Ground state of 4 logarithmic charges on the interval (−1, 3) beside 3 fixed charges

4 classical unit charges move on the interval (−1, 3), with the pair energy −ln|x − x′|. Each also has the energy U(x) = −2 ln|x + 1| − 2 ln|x| − (1/2) ln|x − 3|, from a charge 2 fixed at −1, a charge 2 fixed at 0 and a charge 1/2 fixed at 3. Find the lowest energy E₀, and how many charges lie on each side of 0.

Bounds, including the cost of any other n, are rounded outwards (lower ones down, upper ones up). Gaps come from the printed bounds.

With the order fixed, and the number n of charges left of 0, every term is convex, so the energy lies above its tangent plane and a stationary point is that sector's minimum. Following Stieltjes, let y = Π(x − x_i). The force on x_i from the other mobile charges is y″/(2y′), and must equal U′ = −2/(x + 1) − 2/x − (1/2)/(x − 3). So (x³ − 2x² − 3x)y″ + (9x² − 19x − 12)y′ vanishes at all 4 zeros of y, and is a multiple of y. The leading power fixes the factor as 48x + λ, with λ still free.

Moving 48xy to the left leaves a tridiagonal eigenvalue problem for λ:
1 ↦ −48x
x ↦ −39x² − 19x − 12
x² ↦ −28x³ − 42x² − 30x
x³ ↦ −15x⁴ − 69x³ − 54x²
x⁴ ↦ −100x⁴ − 84x³
The leading minors of λ minus this matrix, by the three-term recursion, are
λ
λ² + 19λ − 576
λ³ + 61λ² − 948λ − 24192
λ⁴ + 130λ³ + 1749λ² − 118332λ − 798336
λ⁵ + 230λ⁴ + 13489λ³ − 20292λ² − 11437056λ − 49351680

The last has 5 real roots. Each gives a y with a different n, as isolating its zeros in interval arithmetic shows, so every sector is covered. Σx and E use the unrounded zeros.
λ | Σx | zeros | n | E, at least
−130.236 | −2.016 | −0.823, −0.618, −0.392, −0.183 | 4 | 17.6635
−81.646 | 1.224 | −0.774, −0.519, −0.254, 2.77 | 3 | 3.5350
−39.861 | 4.009 | −0.7, −0.371, 2.227, 2.853 | 2 | −5.7687
−4.446 | 6.37 | −0.574, 1.635, 2.422, 2.887 | 1 | −10.9486
26.189 | 8.413 | 1.096, 1.889, 2.521, 2.906 | 0 | −12.426097
Each sector attains its E, so −12.426097 ≤ E₀ ≤ −12.426096, with n = 0. Any other n costs at least 1.4 more. For n = 0, y ≈ x⁴ − 8.413x³ + 25.60x² − 33.11x + 15.17.

Cluster bounds, for comparison. Averaging over all subsets of m charges, E is 12/(m(m − 1)) times the mean energy of a subset in the weaker field tU, with t = (m − 1)/3. The same equation gives a subset's minimum. The last column is the gap per pair, relative to the unit coupling.
m | t | best positions | minimum | factor | lower bound | gap
2 | 1/3 | 1.358, 2.846 | −2.53947 | 6 | −15.237 | 47%
3 | 2/3 | 1.189, 2.233, 2.886 | −6.66552 | 2 | −13.332 | 15%